A quantum Hall bilayer at total filling 2/5 of the n = 1 Landau level, with Yukawa repulsion

Spin-polarized electrons, half in each of two infinite planes, are confined to the n = 1 Landau level, at total filling ν = 2/5, with no tunnelling. Lengths are in magnetic lengths ℓ, and energies in e²/ℓ. The pair potential is v(r) = exp(−0.4r)/r, with transform v̂(k) = 2π/√(k² + 0.16). The level's form factor is F = 1 − (1/2)x, with x = k². Between the layers it is v_o = v(√(r² + d²)), for separations d = 0.4, 1.5 and 5. We bound ε, the least interaction energy per particle less the uniform mean field, in this projected model.

Bounds are rounded outwards: lower ones and their terms down, and upper ones (the trial states' energies) up. Gaps and percentages come from the printed numbers.

A particle has on average aₘ ≥ 0 partners of relative angular momentum m in its own layer, and bₘ ≥ 0 in the other. The guiding centres Rⱼ have three nonnegative structure factors s = ⟨|Σⱼσⱼ exp(ik·Rⱼ)|²⟩/N, averaged over angles. In s₊, σ = 1 and the mean density's peak is removed; in s₋, σ = ±1 by layer; and in sₓ, σ flips the layer. With [f] = ∫s f exp(−x/2) dx, x = k² and Laguerre's Lₘ(x),

aₘ = 2/5 − 2(−1)ᵐ + ([Lₘ]₊ + [Lₘ]₋)/2, bₘ = 2/5 + ([Lₘ]₊ − [Lₘ]₋)/2, [Lₘ]ₓ = (−1)ᵐ(2 − bₘ).

The last relation holds because swapping a pair's labels is, by the statistics, swapping its positions. Likewise aₘ = 0 for even m. With U_± = F²(v̂ ± v̂_o)/(8π), ε = ε₀ + ([U₊]₊ + [U₋]₋)/2, where ε₀ = −½∫(U₊ + U₋) exp(−x/2) dx = −0.33330, rounded down. Since s ≥ 0, any W ≤ U has [W] ≤ [U], and any Y ≥ 0 has [Y] ≥ 0. A certificate is a W whose moment the constraints bound from below. Interval arithmetic proves each inequality for all x > 0.

d = 0.4.
W₊ = 0.0725L₀ + 0.0045L₁ + 0.066L₂ + 0.011L₃ = 0.154 − 0.1695x + 0.099x²/2 − 0.011x³/6 ≤ U₊
W₋ = 0.0375L₀ + 0.0045L₁ + 0.033L₂ + 0.003L₃ = 0.078 − 0.0795x + 0.042x²/2 − 0.003x³/6 ≤ U₋
Y = 0.001L₀ ≥ 0

x | 0.5 | 1 | 1.5 | 2.1 | 4 | 6.8 | 9.1 | 15
U₊ | 0.2982 | 0.0957 | 0.0194 | 0.0006 | 0.1768 | 0.7358 | 1.342 | 3.284
W₊ | 0.0814 | 0.0322 | 0.0049 | −0.0006 | 0.1507 | 0.7138 | 1.329 | 2.562
U₋ | 0.0480 | 0.0203 | 0.0049 | 0.0002 | 0.0684 | 0.3558 | 0.7288 | 2.141
W₋ | 0.0434 | 0.0190 | 0.0043 | −0.0010 | 0.0640 | 0.3512 | 0.7168 | 1.923
Y | 0.0010 | 0.0010 | 0.0010 | 0.0010 | 0.0010 | 0.0010 | 0.0010 | 0.0010

So [W₊]₊ + [W₋]₋ − [Y]ₓ = 0.37 − 0.308ν + 0.036b₀ + 0.009a₁ + 0.033b₂ + 0.014a₃ + 0.008b₃, and ε ≥ −0.33330 + 0.12340 = −0.20990.

d = 1.5.
W₊ = 0.0715L₀ + 0.0145L₁ + 0.055L₂ + 0.01L₃ = 0.151 − 0.1545x + 0.085x²/2 − 0.01x³/6 ≤ U₊
W₋ = 0.0705L₀ + 0.0145L₁ + 0.054L₂ + 0.01L₃ = 0.149 − 0.1525x + 0.084x²/2 − 0.01x³/6 ≤ U₋
Y = 0.001L₀ ≥ 0

x | 0.5 | 1 | 1.7 | 1.9 | 4 | 7.2 | 8.1 | 15
U₊ | 0.2243 | 0.0696 | 0.0047 | 0.0005 | 0.1283 | 0.6336 | 0.8200 | 2.721
W₊ | 0.0842 | 0.0373 | 0.0030 | −0.0006 | 0.1063 | 0.6197 | 0.8022 | 1.771
U₋ | 0.1219 | 0.0465 | 0.0036 | 0.0004 | 0.1168 | 0.6123 | 0.7983 | 2.705
W₋ | 0.0830 | 0.0368 | 0.0029 | −0.0006 | 0.1043 | 0.6062 | 0.7836 | 1.687
Y | 0.0010 | 0.0010 | 0.0010 | 0.0010 | 0.0010 | 0.0010 | 0.0010 | 0.0010

So [W₊]₊ + [W₋]₋ − [Y]ₓ = 0.402 − 0.302ν + 0.002b₀ + 0.029a₁ + 0.001b₂ + 0.02a₃, and ε ≥ −0.33330 + 0.14060 = −0.19270.

d = 5.
W₊ = 0.0744L₀ + 0.01625L₁ + 0.0557L₂ + 0.00995L₃ = 0.1563 − 0.1575x + 0.08555x²/2 − 0.00995x³/6 ≤ U₊
W₋ = 0.0745L₀ + 0.01635L₁ + 0.0558L₂ + 0.01005L₃ = 0.1567 − 0.1581x + 0.08595x²/2 − 0.01005x³/6 ≤ U₋
Y = 0.0002L₀ − 0.0001L₁ + 0.0001L₂ − 0.0001L₃ = 0.0001 + 0.0002x − 0.0002x²/2 + 0.0001x³/6 ≥ 0

x | 0.5 | 1 | 1.8 | 4 | 7.6 | 10 | 15
U₊ | 0.1761 | 0.0583 | 0.0018 | 0.1226 | 0.7036 | 1.255 | 2.713
W₊ | 0.0880 | 0.0399 | 0.0017 | 0.1046 | 0.7020 | 1.200 | 1.821
U₋ | 0.1701 | 0.0578 | 0.0018 | 0.1226 | 0.7036 | 1.255 | 2.713
W₋ | 0.0882 | 0.0399 | 0.0016 | 0.1047 | 0.7021 | 1.198 | 1.801
Y | 0.0002 | 0.0002 | 0.0002 | 0.0004 | 0.0032 | 0.0088 | 0.0369

So [W₊]₊ + [W₋]₋ − [Y]ₓ = 0.4146 − 0.3126ν + 0.0001b₀ + 0.0326a₁ + 0.02a₃, and ε ≥ −0.33330 + 0.14478 = −0.18852.

Upper bounds come from Hartree–Fock states. In a coherent one every electron is in the layers' even superposition, and in a staggered one each layer has its own shifted copy of the pattern.

State | d = 0.4 | d = 1.5 | d = 5
coherent uniform occupation | −0.1063 | −0.0822 | −0.0686
coherent stripes | −0.1679 (period 5) | −0.1312 (period 5) | −0.1034 (period 5)
coherent triangular Wigner crystal | −0.1676 | −0.1317 | −0.1031
coherent triangular crystal of 2-particle bubbles | −0.1724 | −0.1348 | −0.1059
coherent triangular crystal of 3-particle bubbles | −0.1578 | −0.1244 | −0.0980
staggered stripes | −0.1641 (period 9.6) | −0.1386 (period 5.5) | −0.1379 (period 5.2)
staggered triangular Wigner crystal | −0.1610 | −0.1605 | −0.1601
staggered square Wigner crystal | −0.1647 | −0.1592 | −0.1572
staggered square crystal of 2-particle bubbles | −0.1658 | −0.1335 | −0.1144

Optimized lower bounds follow, first from the pair constraints up to a given m, and last with one group of them left out.

Constraints | d = 0.4 | d = 1.5 | d = 5 | Time
s ≥ 0 alone | −0.3333 | −0.3333 | −0.3333 | –
m ≤ 1 | −0.3333 | −0.3333 | −0.3333 | 0.07 s
m ≤ 3 | −0.2064 | −0.1886 | −0.1877 | 0.1 s
m ≤ 5 | −0.2043 | −0.1789 | −0.1761 | 0.2 s
m ≤ 7 | −0.2042 | −0.1782 | −0.1746 | 0.3 s
m ≤ 11 | −0.2038 | −0.1780 | −0.1745 | 0.4 s
m ≤ 15 | −0.2037 | −0.1778 | −0.1743 | 0.6 s
m ≤ 19 | −0.2037 | −0.1778 | −0.1741 | 0.8 s
m ≤ 19 without the statistics' zeros | −0.2039 | −0.1779 | −0.1743 | –
m ≤ 18 without aₘ ≥ 0 | −0.2175 | −0.2073 | −0.2070 | –
m ≤ 19 without bₘ ≥ 0 | −0.2345 | −0.1800 | −0.1741 | –
m ≤ 19 without sₓ ≥ 0 | −0.2037 | −0.1778 | −0.1741 | –

With gaps relative to the best trial energy:
At d = 0.4, −0.2037 ≤ ε ≤ −0.1724 (18%).
At d = 1.5, −0.1778 ≤ ε ≤ −0.1605 (11%).
At d = 5, −0.1741 ≤ ε ≤ −0.1601 (8.7%).

The first amplitudes at the relaxations' optima are uncertified, and 0 means under 0.0005.

m | 0 | 1 | 2 | 3 | 4 | 5 | 6 | 7
pseudopotential Vₘ in a layer | 0.351 | 0.180 | 0.230 | 0.111 | 0.0725 | 0.0521 | 0.0394 | 0.0308
d = 0.4, Vₘ across | 0.266 | 0.166 | 0.160 | 0.102 | 0.0696 | 0.0507 | 0.0386 | 0.0303
d = 0.4, aₘ | 0 | 0 | 0 | 0 | 0 | 0.81 | 0 | 2.22
d = 0.4, bₘ | 0 | 0.66 | 0 | 0 | 0 | 4.13 | 0.04 | 0
d = 1.5, Vₘ across | 0.133 | 0.101 | 0.0812 | 0.0633 | 0.0492 | 0.0387 | 0.0309 | 0.0251
d = 1.5, aₘ | 0 | 0 | 0 | 0 | 0 | 0 | 0 | 1.57
d = 1.5, bₘ | 0 | 0.91 | 0 | 0 | 0 | 3.52 | 0 | 0
d = 5, Vₘ across | 0.0187 | 0.0163 | 0.0142 | 0.0124 | 0.0108 | 0.00949 | 0.00836 | 0.00738
d = 5, aₘ | 0 | 0 | 0 | 0 | 0 | 0 | 0 | 0.83
d = 5, bₘ | 0 | 0 | 1.26 | 1.71 | 0 | 0 | 0 | 0